Zero-point isotope shift between ²⁰³Tl¹⁹F and ²⁰⁵Tl¹⁹F

The ¹Σ⁺ state of ²⁰³Tl¹⁹F, not rotating, is modelled in cm⁻¹ on the whole line by

H = −2.4841524 d²/dx² + V, V = 23030y² + 400y³ + 2400y⁴ − 500y⁵, y = 1 − e⁻ˣ < 1.

Here x = 1.6(r − 2.099) for a bond length r in Å, and the reduced mass 17.372336 u gives the kinetic coefficient K = 2.4841524. V was fitted to CCSD(T)/def2-TZVPP energies from 1.89 to 2.48 Å (rms error 3 cm⁻¹ about its unrounded minimum) and made to keep a single well outside that range; the rounded numbers define H.

For ²⁰⁵Tl¹⁹F (reduced mass 17.386871 u) V is the same and K = 2.4820757. With E(K) the lowest eigenvalue, bound Δ = E(2.4841524) − E(2.4820757), and the rms spread of r in ²⁰³Tl¹⁹F. All claims are about this model, not about experiment.

Bounds, including derived ones and any figure marked "at least", are rounded outwards (lower ones down, upper ones up). Percentages of Δ come from the printed bounds, and ⟨V⟩ is the printed upper bound less the kinetic energy.

Sturm's theorem gives V ≥ 23040(y + 5×10⁻⁵)² − 0.08, a Morse curve, so at each K used below

E(K) ≥ 1.00005√(23040K) − K/4 − 0.08.

This is 238.549 for ²⁰³Tl¹⁹F and 238.449 for ²⁰⁵Tl¹⁹F. The state exp(−px − be⁻ˣ) has kinetic energy Kp/2. For ²⁰³Tl¹⁹F, p = 95.91 and b = 96.4 give 119.127528 and ⟨V⟩ ≈ 119.641588, so E ≤ 238.769116, with energy variance 0.1810. For ²⁰⁵Tl¹⁹F, p = 96.01 and b = 96.5 give 119.152044 and ⟨V⟩ ≈ 119.517409, so E ≤ 238.669453, with energy variance 0.1793. From V ≥ 23000y², the next levels are at least 711.5 and 711.2. Temple's inequality subtracts 0.1810/472.73 and 0.1793/472.53, leaving the lower bounds 238.768732 and 238.669073.

Subtracting gives −0.13 ≤ Δ ≤ 0.33 with the Morse bound, which does not even fix the sign. But H is linear in K, so E(K) is concave, and the slope Δ/0.0020767 lies between those of chords reaching a distance h further out on either side, to fictitious masses. Errors in E are then multiplied by 0.0020767/h, while curvature costs more as h grows. With h = 0.4, the Morse formula gives E(2.8841524) ≥ 256.992 and E(2.0820757) ≥ 218.433, so

(256.992 − 238.769116)/0.4 ≤ Δ/0.0020767 ≤ (238.669453 − 218.433)/0.4, or 0.094 ≤ Δ ≤ 0.106.

The table repeats this with three grades of bound on E, each also calculated at the fictitious masses. The last multiplies the trial state by a sextic in y (4 ms per mass), which gives [238.7689820, 238.7689821] and [238.6693328, 238.6693329] for the two real ones.

Δ from | Morse | Temple | Temple, 7 functions
subtraction | [−0.13, 0.33] | [0.09927, 0.10005] | [0.0996491, 0.0996493]
h = 1 | [0.090, 0.113] | [0.091, 0.113] | [0.091, 0.113]
h = 0.4 | [0.094, 0.106] | [0.0958, 0.1041] | [0.0958, 0.1041]
h = 0.1 | [0.093, 0.106] | [0.0986, 0.1008] | [0.0986, 0.1007]
h = 0.02 | [0.076, 0.123] | [0.09938, 0.09992] | [0.09942, 0.09988]
h = 0.005 | [0.00, 0.20] | [0.09941, 0.09988] | [0.09957, 0.09973]

With the Morse bound, chords at h = 0.4 narrow the width from 462% of Δ to 12%. With Temple's, chords at h = 0.005 narrow the width from 0.78% of Δ to 0.47%. With 7 functions, subtraction (0.00020% of Δ) beats the best chords (0.16%, at h = 0.005). The table's best ends give 0.0996491 ≤ Δ ≤ 0.0996493 cm⁻¹. The harmonic rule √23030·(√2.4841524 − √2.4820757) = 0.099998 is too high by at least 0.00034; less the Morse term 0.0020767/4 it is 0.099479, too low by at least 0.00017.

The slope dE/dK is ⟨−d²/dx²⟩. Chords to K = 2.4841524 ± 0.002, with 11 functions, put it between 47.9646 and 47.9841, so Heisenberg's inequality gives Var x ≥ 1/(4·47.9841). In the other direction, the sum rule Σₙ(Eₙ − E₀)|x₀ₙ|² = 2.4841524 gives Var x ≤ 2.4841524/(E₁ − E₀). From V ≥ 23100y² − 3, E₂ ≥ 1179, and Lehmann's method with 10 functions proves E₁ − E₀ ≥ 474.295. Dividing by the scale 1.6 Å⁻¹, the rms spread of r in ²⁰³Tl¹⁹F lies in [4.511, 4.524] pm. A grid solution has 4.517 pm, with 0.51% of the sum rule beyond n = 1 (both uncertified). The harmonic value 4.50387 pm is too low by at least 0.0071 pm.

Gaps and ratios use the printed bounds unless stated. Intermediate decimals and uncertified values are each rounded from full precision.